An exciton in a polarizable monolayer in a magnetic field

The Rytova–Keldysh attraction with screening length r₀ = 5 is v = ∫₀^∞ e^(−t) dt/√(r² + 25t²). In excitonic units the relative motion in the continuum plane has H = −½∇² + V, with V = −v + 0.0000125r² for equal masses and zero pseudomomentum in a field B = 0.01. Enclose E, the lowest level with angular momentum m = 3.

Bounds are rounded outwards (lower ones down, upper ones up), and coefficients so as to lower each tangent and raise the parabola. Gaps and percentages come from the printed numbers.

On radial functions, with measure r dr, H = −½(d²/dr² + (1/r)d/dr) + 4.5/r² + V. Near 0, v ≈ 0.2 ln(5.615/r) + 0.04r, and far out v ≈ 1/r − 25/r³. Since V ≥ −1/r, the Coulomb level with no nodes, n = 7/2, gives E ≥ −1²/(2·3.5²) = −2/49. V is convex in 1/r, so it lies above its tangent at r = 14, −0.00026 − 0.8856/r. Hence E ≥ −0.00026 − 0.8856²/(2·3.5²) ≥ −0.03228. V is concave in r², so it lies below the parabola −0.0849 + 0.0001156r² that touches at r = 16. Its frequency is ω = √0.0002312, so E ≤ −0.0849 + 4ω ≤ −0.024.

The positive function ψ = r³ (r + 19)^(4.37) exp(−0.38r) has
  Hψ/ψ = V − 0.0722 + 0.525/r + 2.4656/(r + 19) − 7.36345/(r + 19)².
Interval arithmetic shows that this exceeds −0.0304 everywhere, so by Barta's theorem E does too.
Some values, each from the unrounded v:
r | r·v | V | tangent | parabola | Hψ/ψ
0.5 | 0.251 | −0.502 | −1.77 | −0.0849 | 0.583
2 | 0.538 | −0.269 | −0.443 | −0.0844 | 0.0221
4 | 0.705 | −0.176 | −0.222 | −0.0831 | −0.0236
8 | 0.846 | −0.105 | −0.111 | −0.0775 | −0.0303
10 | 0.881 | −0.0869 | −0.0888 | −0.0733 | −0.0303
20 | 0.955 | −0.0427 | −0.0445 | −0.0387 | −0.0303
40 | 0.986 | −0.00465 | −0.0224 | 0.100 | −0.0241
80 | 0.996 | 0.0675 | −0.0113 | 0.655 | 0.0261

Temple's E ≥ ⟨H⟩ − variance/(ρ − ⟨H⟩) needs a floor ρ under all but one level of m = 3. The tangent at r = 19, with n = 9/2, gives 0.00957 − 1.048²/(2·4.5²) ≥ −0.01755. That is used as ρ. The trial φ = r³ (1 + 0.31r)exp(−0.31r) has Hφ = r³ (0.3844 − 0.0148955r)exp(−0.31r) + Vφ, so ⟨H⟩ ≈ 0.03203 − 0.06555 + 0.00334 = −0.03018, the first term being kinetic, with variance 7.19e-7. Subtracting 7.19e-7/0.0126 gives E ≥ −0.03024.

Lehmann's and Ritz's bounds from r³ (1 + αr)exp(−αr), with a geometric sequence of α chosen afresh in each row. The moments (uncertified) are Ritz's, and the variance is that of the mixture with the highest Temple bound. Gaps are relative to the last ⟨v⟩.
functions | first α | ratio | ⟨r⟩ | ⟨v⟩ | variance | lower | upper | gap/⟨v⟩ | seconds, given the α
1 | 0.31 | – | 15.5 | 0.0656 | 7.2e-7 | −0.030239 | −0.030181 | 8.9e-4 | 0.004
2 | 0.2 | 1.5 | 15.6 | 0.0652 | 2.8e-7 | −0.030216 | −0.030195 | 3.2e-4 | 0.005
3 | 0.33 | 1.2 | 15.5 | 0.0653 | 9.1e-8 | −0.0302043 | −0.0301974 | 1.1e-4 | 0.006
5 | 0.2 | 1.2 | 15.5 | 0.0654 | 2.9e-8 | −0.0302022 | −0.0302000 | 3.4e-5 | 0.007
8 | 0.2 | 1.2 | 15.5 | 0.0654 | 9.5e-10 | −0.030200370 | −0.030200297 | 1.1e-6 | 0.01
12 | 0.1 | 1.2 | 15.5 | 0.0654 | 7.4e-11 | −0.0302003128 | −0.0302003070 | 8.9e-8 | 0.01

So −0.0302003128 ≤ E ≤ −0.0302003070. Half of the variance comes from r < 18 with one function, and from r < 2.7 with 12. Relative to ⟨v⟩, the earlier lower bounds fall short of the best upper one by 16% (Coulomb), 3.2% (tangent) and 0.31% (Barta).

Some low levels:
m, level | tangent | parabola | lower | upper
0, 1 | −0.2625 | −0.1575 | −0.211798 | −0.211797
1, 1 | −0.1068 | −0.0763 | −0.097096 | −0.097094
0, 2 | −0.1068 | −0.0425 | −0.075231 | −0.075224
2, 1 | −0.0567 | −0.0425 | −0.053119 | −0.053118
1, 2 | −0.0567 | −0.024 | −0.045227 | −0.045225
0, 3 | −0.0567 | −0.0117 | −0.035798 | −0.035786
So 2p lies at least 0.0218 below 2s.